30 free fermions in a floor plan of nine rectangles

· · A ·
B C D ·
E F G H
· I · ·

The lettered columns are 2, 3, 2 and 2 wide, and the rows, from the top, 1, 1, 1 and 2 high. Spinless fermions fill the lowest 30 levels λₙ of the continuum −∇² in their union, which has hard walls. Bound each level and the total energy. Which level is sin πx sin πy?

Bounds are rounded outwards (lower ones down, upper ones up). Gaps and percentages come from the printed bounds.

With area 24, the Li–Yau bound on the sum is 2π×30²/24 ≥ 235.6. Cutting the region into rectangles, and freeing each side that isn't entirely wall, lowers every level. A rectangle's levels are π² times the sum of (half-waves/length)² along x and y:

piece | size | hard on | levels/π²
ADG | 2×3 | bottom, top | 0 + (1/3)² = 1/9; (1/2)² + (1/3)² = 13/36; 0 + (2/3)² = 4/9; (1/2)² + (2/3)² = 25/36; 0 + 1 = 1; 1 + (1/3)² = 10/9; (1/2)² + 1 = 5/4; 1 + (2/3)² = 13/9; too high: 0 + (4/3)² = 16/9
BE | 2×2 | left, bottom, top | (1/4)² + (1/2)² = 5/16; (3/4)² + (1/2)² = 13/16; (1/4)² + 1 = 17/16; (3/4)² + 1 = 25/16; too high: (5/4)² + (1/2)² = 29/16
CF | 3×2 | top | 0 + (1/4)² = 1/16; (1/3)² + (1/4)² = 25/144; (2/3)² + (1/4)² = 73/144; 0 + (3/4)² = 9/16; (1/3)² + (3/4)² = 97/144; (2/3)² + (3/4)² = 145/144; 1 + (1/4)² = 17/16; 0 + (5/4)² = 25/16; 1 + (3/4)² = 25/16; (1/3)² + (5/4)² = 241/144; too high: (4/3)² + (1/4)² = 265/144
H | 2×1 | right, bottom, top | (1/4)² + 1 = 17/16; (3/4)² + 1 = 25/16; too high: (5/4)² + 1 = 41/16
I | 3×2 | left, right, bottom | (1/3)² + (1/4)² = 25/144; (2/3)² + (1/4)² = 73/144; (1/3)² + (3/4)² = 97/144; (2/3)² + (3/4)² = 145/144; 1 + (1/4)² = 17/16; 1 + (3/4)² = 25/16; (1/3)² + (5/4)² = 241/144; too high: (4/3)² + (1/4)² = 265/144

Hard partitions raise every level:

piece | size | levels/π²
ADG | 2×3 | (1/2)² + (1/3)² = 13/36; (1/2)² + (2/3)² = 25/36; 1 + (1/3)² = 10/9; (1/2)² + 1 = 5/4; 1 + (2/3)² = 13/9; 1 + 1 = 2; (1/2)² + (4/3)² = 73/36; too high: (3/2)² + (1/3)² = 85/36
BE | 2×2 | (1/2)² + (1/2)² = 1/2; (1/2)² + 1 = 5/4; 1 + (1/2)² = 5/4; 1 + 1 = 2; too high: (1/2)² + (3/2)² = 5/2
CFI | 3×4 | (1/3)² + (1/4)² = 25/144; (1/3)² + (1/2)² = 13/36; (2/3)² + (1/4)² = 73/144; (1/3)² + (3/4)² = 97/144; (2/3)² + (1/2)² = 25/36; (2/3)² + (3/4)² = 145/144; 1 + (1/4)² = 17/16; (1/3)² + 1 = 10/9; 1 + (1/2)² = 5/4; (2/3)² + 1 = 13/9; 1 + (3/4)² = 25/16; (1/3)² + (5/4)² = 241/144; (4/3)² + (1/4)² = 265/144; 1 + 1 = 2; (2/3)² + (5/4)² = 289/144; (4/3)² + (1/2)² = 73/36; (4/3)² + (3/4)² = 337/144; too high: (1/3)² + (3/2)² = 85/36
H | 2×1 | (1/2)² + 1 = 5/4; 1 + 1 = 2; too high: (3/2)² + 1 = 13/4

Crouzeix–Raviart levels μₙ on triangles of diameter at most h give 1/λₙ ≤ 1/μₙ + (0.1893h)² (Liu). This proves λ₃₂ ≥ 21.4, which lets the Lehmann–Goerisch method turn 31 piecewise polynomial Ritz functions into lower bounds. Level by level, there are four lower bounds and two upper ones:

n | ≥ cut | ≥ enclosing 9×5 box | ≥ Liu | ≥ Lehmann | ≤ Ritz | ≤ partitioned
1 | 0.61 | 0.51 | 1.42 | 1.43069 | 1.43071 | 1.72
2 | 1.09 | 0.88 | 2.52 | 2.54430 | 2.54432 | 3.57
3 | 1.71 | 1.49 | 3.01 | 3.03046 | 3.03047 | 3.57
4 | 1.71 | 1.70 | 3.69 | 3.71334 | 3.71336 | 4.94
5 | 3.08 | 2.06 | 4.60 | 4.63585 | 4.63586 | 5.01
6 | 3.56 | 2.34 | 5.87 | 5.90839 | 5.90841 | 6.65
7 | 4.38 | 2.67 | 6.32 | 6.36354 | 6.36356 | 6.86
8 | 5.00 | 3.44 | 6.37 | 6.42558 | 6.42560 | 6.86
9 | 5.00 | 3.52 | 7.04 | 7.12036 | 7.12039 | 9.94
10 | 5.55 | 3.67 | 8.43 | 8.52068 | 8.52071 | 10.49
11 | 6.64 | 4.04 | 9.34 | 9.45606 | 9.45610 | 10.97
12 | 6.64 | 4.62 | 9.87 | 9.98808 | 9.98813 | 10.97
13 | 6.85 | 4.64 | 10.62 | 10.74122 | 10.74126 | 12.34
14 | 8.01 | 4.78 | 10.94 | 11.07473 | 11.07476 | 12.34
15 | 9.86 | 5.50 | 11.14 | 11.27873 | 11.27877 | 12.34
16 | 9.93 | 5.96 | 11.54 | 11.67943 | 11.67946 | 12.34
17 | 9.93 | 6.36 | 11.88 | 12.01515 | 12.01520 | 12.34
18 | 10.48 | 6.43 | 12.52 | 12.71296 | 12.71301 | 14.26
19 | 10.48 | 6.59 | 13.40 | 13.59206 | 13.59212 | 14.26
20 | 10.48 | 6.80 | 13.67 | 13.86008 | 13.86016 | 15.43
21 | 10.48 | 7.41 | 14.31 | 14.54940 | 14.54958 | 16.52
22 | 10.96 | 7.54 | 15.78 | 16.04834 | 16.04859 | 18.17
23 | 12.33 | 7.93 | 16.10 | 16.35880 | 16.35910 | 19.74
24 | 14.25 | 8.19 | 16.55 | 16.83162 | 16.83192 | 19.74
25 | 15.42 | 8.26 | 16.84 | 17.11629 | 17.11666 | 19.74
26 | 15.42 | 9.36 | 18.30 | 18.65958 | 18.66092 | 19.74
27 | 15.42 | 9.37 | 18.38 | 18.72017 | 18.72099 | 19.81
28 | 15.42 | 9.52 | 19.02 | 19.37230 | 19.37379 | 20.02
29 | 15.42 | 9.99 | 19.37 | 19.73756 | 19.73936 | 20.02
30 | 16.51 | 10.26 | 19.39 | 19.74776 | 19.74916 | 23.10

Below, bracketing sums the cut and partitioned columns, and the finer Liu row and the last row sum theirs. The other rows are separate runs. Rows with a polynomial degree use Lehmann–Goerisch and Ritz, on meshes that are plain or graded towards the re-entrant corners. Liu's totals are compared with the last upper bound.

method | size | total ≥ | total ≤ | gap/upper | time
bracketing | 5 and 4 pieces | 262 | 384 | 32% | –
Liu, h = 0.53 | 834 edges | 281.9 | – | 18% | 0.1 s
Liu, h = 0.13 | 13704 edges | 338.2 | – | 1.5% | 4.4 s
degree 2 | 259 functions | no bound, as Ritz value 31 is 23.37 | 362.6 | – | 20 ms
degree 3 | 604 functions | 326 | 345 | 5.5% | 90 ms
degree 3, graded | 1102 functions | 331 | 345 | 4.1% | 0.2 s
degree 5, graded | 4546 functions | 343.2335 | 343.2425 | 0.0026% | 0.5 s

The function sin πx sin πy vanishes on every grid line, so 2π² = 19.739… is an exact level. Only the enclosure of λ₂₉ contains it, so it is that level, and simple. It has 24 nodal domains, where Courant's theorem allows 29.